Do 4fφ and 6hσ cross in LiHe⁴⁺?

An electron in ℝ³ has H = −½Δ − 3/r_A − 2/r_B in atomic units, with A and B fixed R apart. In ξ = (r_A+r_B)/R and η = (r_B−r_A)/R, the level 4fφ has axial angular momentum m = 3, no node in ξ and no node in η, and 6hσ has m = 0, no node in ξ and 5 nodes in η (the names are those of the united atom). Are their energies E(R) ever equal?

Bounds are rounded outwards (lower ones down, upper ones up). The column "apart by at least" and the percentage come from the printed bounds.

4fφ starts from charge 5's 4f as −25/32 + 0.01860R². At large R, 4fφ becomes A's n = 4 parabolic state with n₁ = 0, n₂ = 0, at −9/32. There it is about −9/32 − 2/R.
6hσ starts from charge 5's 6h as −25/72 − 0.001079R². The levels 1sσ, 2pσ, … differ only in η nodes and never cross. At large R the first 5 go to A's n = 1 to 3 and B's n = 1 to 2, so 6hσ ends at −9/32 on A, with n = 4 and parabolic numbers n₁ = 0, n₂ = 3. There it is about −9/32 − 2/R − 12/R².
These series put 4fφ lower at small R and 6hσ lower at large R.

With E = −2p²/R², 2r_Ar_B(H−E) is the sum of X = −∂(ξ²−1)∂ + m²/(ξ²−1) + p²(ξ²−1) − 5Rξ on ξ > 1 and Y = −∂(1−η²)∂ + m²/(1−η²) + p²(1−η²) − Rη on |η| < 1. 4fφ pairs X's lowest eigenvalue α with Y's lowest β, and 6hσ the lowest with the sixth. As α + β grows with p and vanishes at the level, a level is above a trial energy exactly when its α + β > 0 there. On Laguerre and Legendre series, X and Y are diagonal plus a sum of squares. Dropping the squares beyond a cut gives exact floors under α and β, and zeroing the coefficients beyond it gives ceilings.
At R = 7 and p = 3.5, 4fφ has α ≤ −24 and β ≤ 22, so α + β ≤ −2; 6hσ has α ≥ −34 and β ≥ 36, so α + β ≥ 2. So 4fφ < −2(3.5/7)² < 6hσ.
At R = 10 and p = 5, 4fφ has α ≥ −27 and β ≥ 30, so α + β ≥ 3; 6hσ has α ≤ −45 and β ≤ 44, so α + β ≤ −1. So 6hσ < −2(5/10)² < 4fφ.
Hence they cross between 7 and 10. At 10, cuts at N Laguerre and L Legendre terms give:
N | L | 6hσ | 4fφ | apart by at least | time
2 | 7 | [−0.620, −0.496] | [−0.470, −0.467] | 0.026 | 6 ms
2 | 9 | [−0.566, −0.533] | [−0.470, −0.467] | 0.063 | 6 ms
3 | 11 | [−0.5366, −0.5360] | [−0.4683, −0.4681] | 0.0677 | 7 ms

Bisecting [7, 10], with cuts that enclose each level to 1/30 of their difference before rounding:
R | 4fφ | 6hσ | lower | N, L (each the larger of the two levels')
8 | [−0.508, −0.507] | [−0.478, −0.477] | 4fφ | 4, 10
9 | [−0.487, −0.486] | [−0.514, −0.513] | 6hσ | 3, 11
8.5 | [−0.49661, −0.49660] | [−0.49675, −0.49674] | 6hσ | 5, 12
8.2 | [−0.504, −0.503] | [−0.486, −0.485] | 4fφ | 4, 10
8.4 | [−0.4989, −0.4987] | [−0.4932, −0.4931] | 4fφ | 4, 11
8.45 | [−0.4977, −0.4976] | [−0.4950, −0.4949] | 4fφ | 4, 11
8.48 | [−0.4971, −0.4970] | [−0.4961, −0.4960] | 4fφ | 4, 12
A crossing lies in [8.48, 8.5], a range of 0.24%. The product RE falls as R grows, by the virial theorem, so the energy there is between 8.5×(−0.49661)/8.48 ≥ −0.4978 and 8.48×(−0.49702)/8.5 ≤ −0.4958, using long cuts for 4fφ's floor at 8.5 and its ceiling at 8.48.

There, uncertified, 4fφ has kinetic energy 0.315, ⟨ξ⟩ = 1.62 and ⟨η⟩ = 0.39 in its eigenfunctions of X and Y, and 6hσ has 0.799, 1.24 and −0.06, so the slopes differ by 0.484/8.48 ≈ 0.057.

Since RE falls, on a stretch [x, y] the difference 4fφ − 6hσ is at least (y × 4fφ's floor at y − x × 6hσ's ceiling at x)/y:
on [16.7, 20], (16.7×0.487 − 20×0.379)/20 ≥ 0.0276;
on [13.7, 16.7], (13.7×0.533 − 16.7×0.398)/16.7 ≥ 0.0392;
on [11.7, 13.7], (11.7×0.54 − 13.7×0.43)/13.7 ≥ 0.0311;
on [10, 11.7], (10×0.53 − 11.7×0.45)/11.7 ≥ 0.00299.
That excludes a crossing from 10 to 20.